Heat-bath dynamics of the paths of a 3-state Markov chain

A doubly infinite sequence of the letters a, b, c is a stationary Markov chain, whose transition matrix is [[2,1,1], [4,0,0], [1,2,1]]/4. At rate 1 each site is redrawn given all the others. Bound the generator's gap Δ in equilibrium.

All bounds are rounded outwards (lower ones down, upper ones up). The percentage width comes from the printed bounds, as does the percentage after “at least”, which is rounded down.

Minus the generator is H = Σhᵢ, with projectors hᵢ = 1 − (conditional average over site i). In each context, with a dot for that site, the odds of a:b:c are
4:4:1 in a·a
1:0:1 in a·b c·c
2:0:1 in a·c
2:8:1 in c·a
1:0:2 in c·b
Elsewhere its value is forced.
The moves connect all fillings of 2 or more sites, so only constants are invariant.

Path coupling gives Δ ≥ κ if a one-site difference between two copies always heals faster, by κ, than it spreads. The same update rule extends to forbidden configurations, so the copies may pass through those. The difference heals at rate 1, and spreads at the total variation by which it shifts a neighbour's law. When the site beyond is a, b, c, that is:
difference | left | right | worst total
a/b | 4/9, 0, 8/11 | 5/9, 1/2, 1/3 | 127/99
a/c | 4/9, 0, 8/11 | 28/99, 1/6, 1/6 | 100/99
b/c | 1/6, 0, 1/6 | 9/11, 2/3, 1/2 | 65/66
So κ = 1 − 127/99 = −28/99, which fails.

On 2 free sites (in parentheses) between fixed ones, the slowest blocks of H are
a(aa,ab,ac,ba,ca,cb,cc)a: [[220,−88,−22,−88,−22,0,0], [−88,209,−22,0,0,−99,0], [−88,−88,242,0,0,0,−66], [−88,0,0,110,−22,0,0], [−88,0,0,−88,338,−144,−18], [0,−99,0,0,−36,153,−18], [0,0,−132,0,−36,−144,312]]/198, characteristic polynomial x(x − 2)²(2673x⁴ − 10692x³ + 15096x² − 8808x + 1739), eigenvalues 0, 0.414, 0.907, 1.09, 1.59, …
c(aa,ab,ac,ba,ca,cb,cc)a: [[272,−88,−22,−144,−18,0,0], [−88,242,−22,0,0,−132,0], [−88,−88,275,0,0,0,−99], [−36,0,0,54,−18,0,0], [−36,0,0,−144,342,−144,−18], [0,−66,0,0,−36,120,−18], [0,0,−99,0,−36,−144,279]]/198, characteristic polynomial x(x − 2)²(3267x⁴ − 13068x³ + 17777x² − 9418x + 1458), eigenvalues 0, 0.259, 0.906, 1.09, 1.74, …
c(aa,ac,ba,ca,cc)b: [[87,−33,−48,−6,0], [−33,66,0,0,−33], [−12,0,18,−6,0], [−12,0,−48,104,−44], [0,−33,0,−22,55]]/66, characteristic polynomial x(x − 1)(x − 2)(44x² − 88x + 25), eigenvalues 0, (22 − √209)/22, 1, (22 + √209)/22, 2

A short certificate, checked exactly, is M = 0.45{h₁,h₂} + 0.55{h₂,h₃} + {h₁,h₃} + ΣᵢΣ_P aᵢ(P) Pᵢ ≥ 0, where h = ΣP, with one projector P for each context:
context | a₁, a₂, a₃ | 1 − Σa
a·a | 0.15, 0.5, 0.25 | 0.1
a·b | 0.35, 0.35, 0.2 | 0.1
a·c | 0.2, 0.4, 0.3 | 0.1
c·a | 0.25, 0.45, 0.2 | 0.1
c·b | 0.2, 0.3, 0.4 | 0.1
c·c | 0.4, 0.3, 0.2 | 0.1
The anticommutators have total weight 1 at each distance up to 2, as in H², and farther terms commute and have products ≥ 0. So the translates of M add up to at most H² − 0.1H, and Δ ≥ 0.1.

The transfer matrix on a, b, c is [[2,1,1], [4,0,0], [1,2,1]]/4. From (x − 1)(16x² + 4x + 1) = 0 its top eigenvalue is 1, with left vector (12, 5, 4) and right (1, 1, 1). So P(aa) = 2/7, P(ab) = 1/7, P(ac) = 1/7, P(ba) = 5/21, P(ca) = 1/21, P(cb) = 2/21, P(cc) = 1/21.

Upper bounds. A test function Σₓe^(ikx)uₓ gives Δ ≤ f/S, its Dirichlet form over its variance, per site. Below, [w] is 1 where the string w occurs and 0 elsewhere. For u = [b] at k = π, f sums probability × rate × |change|² over one direction of each move that contributes: a(b→a) 1/7 × 4/9 × 1; a(c→b)a 1/28 × 4/9 × 1; c(b→a) 2/21 × 2/11 × 1; c(c→b)a 1/84 × 8/11 × 1. S is the Fourier sum of the covariances at all distances. The best few distinct bounds from each length of string, with k the best multiple of π/2 or π/3 for each u:
u | mean | covariance at distance 0, 1, … | k | S | f | Δ ≤
[a] | 4/7 | 12/49, −2/49, −1/196 | π | 4/13 | 955/5544 | 0.560
[b] | 5/21 | 80/441, −25/441, 5/1764 | π | 80/273 | 73/693 | 0.360
[a] − [b] | 1/3 | 44/63, −13/63, 1/126 | π | 100/91 | 2435/5544 | 0.400
[b] − [c] | 1/21 | 188/441, −22/441, −25/1764 | 2π/3 | 668/1323 | 1499/5544 | 0.536
[ab] | 1/7 | 6/49, −1/49, 3/196 | π | 18/91 | 31/252 | 403/648
[ba] | 5/21 | 80/441, −25/441, 5/1764 | π | 80/273 | 73/693 | 0.360
[aba] | 1/7 | 6/49, −1/49, 3/196 | π | 18/91 | 31/252 | 403/648
[cba] | 2/21 | 38/441, −4/441, −4/441 | 2π/3 | 146/1323 | 193/2772 | 0.631
Optimizing u on 2, 3, 4, 5, 6 sites (4, 10, 24, 58, 140 parameters, 0.2 s) gives Δ ≤ 0.331, 0.3082, 0.30743, 0.30735, 0.30735 at k = 3π/4.

Lower bounds. Let εₘ be the least nonzero level of m consecutive terms with the worst fixed boundary. Terms more than 1 apart commute, so their products are ≥ 0, and ‖h‖ ≤ 1. Squaring the block and adding its translates, as Knabe did, then gives Δ ≥ (mεₘ − 1)/(m − 1). Gosset and Mozgunov's weights j(m + 1 − j) on the terms give (28/27)(ε₆ − 3/28) at m = 6. More flexibly, a semidefinite program makes Σᵢⱼhᵢhⱼ/(m − |i − j|) − γΣhᵢ/m + Y⊗1 − 1⊗Y ≥ 0 on the block, where Y acts on the excited states of m − 1 terms, within each class of strings that they connect. Over all translates Y cancels and only distant products are missing, so H² ≥ γH and Δ ≥ γ.
m | largest matrix | εₘ ≥ | that boundary | Knabe | Gosset–Mozgunov | unknowns in Y | γ | seconds
2 | 7 | 0.2585 | c…a | none | none | 10 | fails (≈ −0.0063) | 0.03
3 | 17 | 0.2559 | c…b | none | none | 87 | 0.277 | 0.07
4 | 41 | 0.2560 | c…b | 0.008 | 1/15 | 577 | 0.3051 | 0.2
5 | 99 | 0.2561 | c…a | 0.0701 | 0.123 | 3532 | 0.30697 | 8
6 | 239 | 0.2562 | c…c | 0.107 | 0.154 | – | not run | 0.09

What mattered at m = 4. Each version of that inequality is limited by a worst block state (uncertified), whose products at distance 0, 1, … add up to about the best γ, in units of its energy. With Y = 0 it has 41, 51, 7, 1% of its energy on successive terms, whereas Y forces equal shares.
version | % of its energy in the leading contexts | products by distance | γ
Y = 0 | c·a: 59, a·a: 27, c·b: 6, c·c: 3, the rest: 5 | 1.0000, −1.0113, 0.0384, 0.0002 | 0.0273
no products beyond distance 1 | a·a: 48, c·a: 36, a·b: 9, c·b: 4, the rest: 3 | 1.000, −0.870 | 0.130
full | a·a: 54, c·a: 31, a·b: 9, c·b: 3, the rest: 3 | 1.000, −0.768, 0.071, 0.002 | 0.3051

So 0.30697 ≤ Δ ≤ 0.30735, a width of 0.12% of the upper bound. The level ε₆ ≤ 0.2563, with 36, 52, 11, 1, <1, ≈0% of its energy on successive terms, lies at least 16% below Δ: the ends put it inside the bulk gap.